The mixture A₃B₃ in a one-dimensional trap, with contact forces

Three bosons A of mass 1 and three bosons B of mass 6 move in ℝ, each with p²/2m + ½mx² (ħ = ω = 1). A pair at distance r has V = −0.25δ(r) for AA, V = 0.25δ(r) for AB and V = 0.5δ(r) for BB. E is the ground-state energy.

Bounds, including those on the pairs' levels, are rounded outwards (lower ones down, upper ones up). The gap and percentages come from the printed numbers.

The total mass is 3 + 18 = 21. Post's identity makes H − 1/2 a sum of pair terms ½wp² + ½kr² + V, with k = mm′/21 and w = (m + m′)²/(21mm′). For gδ(r) the lowest level is η√(wk), where 2Γ(¾ − η/2)/Γ(¼ − η/2) = −γ and γ = g/(w³k)^¼.
pair | number | k | w | √(wk) | γ | η | level ≥
AA | 3 | 1/21 | 4/21 | 0.09524 | −1.85616 | −1.6571 | −0.1579
AB | 9 | 2/7 | 7/18 | 0.3333 | 0.6944 | 0.8026 | 0.2675
BB | 3 | 12/7 | 4/21 | 0.5714 | 1.5155 | 1.0068 | 0.5752
So E ≥ 0.5 − 3 × 0.1579 + 9 × 0.2675 + 3 × 0.5752 = 4.1594.

The internal kinetic energy of A₃ and B₃ can be reshared, since any normalized mix of pᵢ − P/N, pⱼ − P′/N′ and two species' relative momentum is conjugate to r, with P and P′ their total momenta. A share s from N bosons of total mass M gives like pairs w = 4s/M, and n unlike pairs √w = Σ√(s(N − 1)²/Mn) + √((M + M′)²/21MM′n). A gives 0.46 (was 1/7) to AA and 0.54 (was 6/7) to AB; B gives 0.1 (was 1/7) to AB and 0.9 (was 6/7) to BB (20 ms to optimize).
pair | w, rounded down | √(wk) | γ | η | level ≥
AA | 0.46 × 4/3 ≥ 0.61333 | 0.1709 | −0.7722 | −0.0938 | −0.0161
AB | [√(0.54 × 4/27) + √(0.1 × 2/81) + √(7/162)]² ≥ 0.29203 | 0.2889 | 0.8608 | 0.8542 | 0.2467
BB | 0.9 × 2/9 ≥ 0.20000 | 0.58554 | 1.46109 | 0.99652 | 0.5835
Now E ≥ 0.5 − 3 × 0.0161 + 9 × 0.2467 + 3 × 0.5835 = 4.4225.

From above take exp(−½Σar²), with a = 0.1 for AA, 0.2 for AB and 0.92 for BB. A pair has ⟨r²⟩ = (1/2)R and ⟨δ⟩ = 1/√(πR), where R is its resistance in a network of conductances a. Modes within A have stiffness 3 × 0.1 + 3 × 0.2 = 0.9 and within B have stiffness 3 × 0.2 + 3 × 0.92 = 3.36. Energies are rounded up.
pair | R | (1/4)a(1/m + 1/m′) | (1/4)kR | ⟨V⟩ | all such pairs
AA | 2/0.9 ≈ 2.222 | 0.0500 | 0.0265 | −0.0946 | −0.0543
AB | (2/3)/0.9 + (2/3)/3.36 + 1/1.800 ≈ 1.495 | 0.0584 | 0.1068 | 0.1154 | 2.5254
BB | 2/3.36 ≈ 0.59524 | 0.0767 | 0.2552 | 0.3657 | 2.0928
With the centre of mass, E ≤ 5.0639.

So 4.4225 ≤ E ≤ 5.0639. The gap 0.6414 is 27% of the trial state's Σ|⟨V⟩| = 2.42, and resharing closed 29% of Post's. Gaussians of the unrounded widths overshoot the reshared levels by totals of 0.0510 for AA, 0.2191 for AB and 0.3642 for BB, leaving 0.0071 for the trial state's extra kinetic energy and rounding. Repulsion wins, as E is above the free 3.

Changing only AB gives:
V for AB | A's share to AB | Post | reshared | upper
−0.25δ(r) | 0.71 | 1.698 | 1.862 | 2.672
0.125δ(r) | 0.52 | 3.766 | 4.038 | 4.530
0.5δ(r) | 0.6 | 4.698 | 4.921 | 6.036